The scattering parameter of the potential 1/(1 + r²)³ in four dimensions, ℓ = 0, bounded by its Born series

In the continuum in four dimensions, H = −∇² + g v(r) (ħ = 1, mass ½), with v(r) = 1/(1 + r²)³. At zero energy and ℓ = 0 the radial function R approaches 1 − a/r². How tightly do N Born terms confine a at g = 200 and g = −13.5, and what changes with v divided by 1 + r²?

Bounds are rounded outwards (lower ones down, upper ones up), as is the limit on the eigenvalues x, but coefficients in formulas go to the nearest. Percentages, except shares of μ, come from the printed numbers.

In the Born series a = m₀g − m₁g² + m₂g³ − …, each order inserts v and the zero-energy Green function 1/(2 max(r, s)²) once more. Piecewise Taylor polynomials enclose these nested integrals in 1.4 s:

m₀ = ∫ r³ v dr/2 = 1/8 = 0.125
m₁ ≈ 0.005208333, m₂ ≈ 0.0003255208, m₃ ≈ 0.00002170139, m₄ ≈ 1.469365×10⁻⁶, m₅ ≈ 9.990874×10⁻⁸, m₆ ≈ 6.801447×10⁻⁹

These are moments of a positive measure μ on the eigenvalues x of the Birman–Schwinger kernel K = √v (−∇²)⁻¹ √v, and a = ∫ g dμ/(1 + gx). Here Tr K = 1/8 = 0.125 and Tr K² ≈ 0.0052083, which exceeds each x², so 0 < x < 1/13.8. For g > −13.8, Jensen's inequality for dμ shows that 0.125000g/(1 + 0.0416667g) is below a for repulsion and above it for attraction. For x dμ it gives a ≤ 0.125000g − 0.00520833g²/(1 + 0.0625000g). For (1 − 13.8x)dμ, whose mean is (m₁ − 13.8m₂)/(m₀ − 13.8m₁) ≈ 0.0134804, it gives a ≥ 0.0652665g/(1 + 0.0134804g) + 0.0597335g/(1 + 5g/69). With m₀m₂ − m₁² ≈ 0.000013563, m₀m₃ − m₁m₂ ≈ 1.0173×10⁻⁶ and m₁m₃ − m₂² ≈ 7.0643×10⁻⁹, the two-point Gauss rule sharpens the first formula to (0.125000g + 0.00416667g²)/(1 + 0.0750000g + 0.000520833g²). Decimals are shown rounded, while these formulas, the Born sums and the bounds use unrounded ones. The tables use such rules for N moments, fixing nodes at the ends of the range as needed (Radau, Lobatto), and gaps are relative to a as found by direct integration.

At g = 200 the series diverges, its radius being below m₀/m₁ ≈ 24.00:
N | Born sum | lower | upper | gap
1 | 25.00 | 1.61 | 25.0 | 369%
2 | −183.3 | 2.67 | 11.56 | 140%
3 | 2421 | 4.30 | 9.57 | 83%
4 | −32300 | 5.20 | 8.32 | 49%
5 | 437900 | 5.41 | 6.86 | 23%
6 | −5956000 | 6.15 | 6.78 | 9.9%
7 | 8.110×10⁷ | 6.17 | 6.394 | 3.5%
Direct integration (uncertified) gives 6.335, so the upper bound has 64% of the slack at N = 4.

At g = −13.5 the sector has no bound state, since 13.5 < 13.8:
N | Born sum | lower | upper | gap
1 | −1.688 | −77.7 | −1.6 | 617%
2 | −2.637 | −45.4 | −3.8 | 338%
3 | −3.438 | −38.2 | −7.7 | 247%
4 | −4.158 | −33.9 | −11.2 | 184%
5 | −4.817 | −26.4 | −12.20 | 115%
6 | −5.422 | −16.0 | −12.3168 | 30%
7 | −5.978 | −12.65 | −12.32460 | 2.6%
Direct integration (uncertified) gives −12.32503, so the four-term sum misses by 66% and the Gauss rule by 9.1%.

With v divided by 1 + r²:
m₀ = ∫ r³ v dr/2 = 1/24 ≈ 0.04166667
m₁ ≈ 0.001388889, m₂ ≈ 0.00006097057, m₃ ≈ 2.807402×10⁻⁶
Now Tr K = 1/12 ≈ 0.083333 and Tr K² ≈ 0.0024306, so 0 < x < 1/20. For g > −20, 0.0183727g/(1 + 0.0122024g) + 0.0232940g/(1 + g/20) ≤ a ≤ 0.0416667g − 0.00138889g²/(1 + 0.0438988g). At g = 200 that is 1.49 ≤ a ≤ 2.66, around the integrated 1.92, a gap of 61% instead of 83%. The Gauss rule (0.0416667g + 0.000811815g²)/(1 + 0.0528169g + 0.000297270g²) gives a ≥ 1.73. Numerically, the largest x is 1/21.38 instead of 1/14.68, and its share of μ 65% instead of 54%.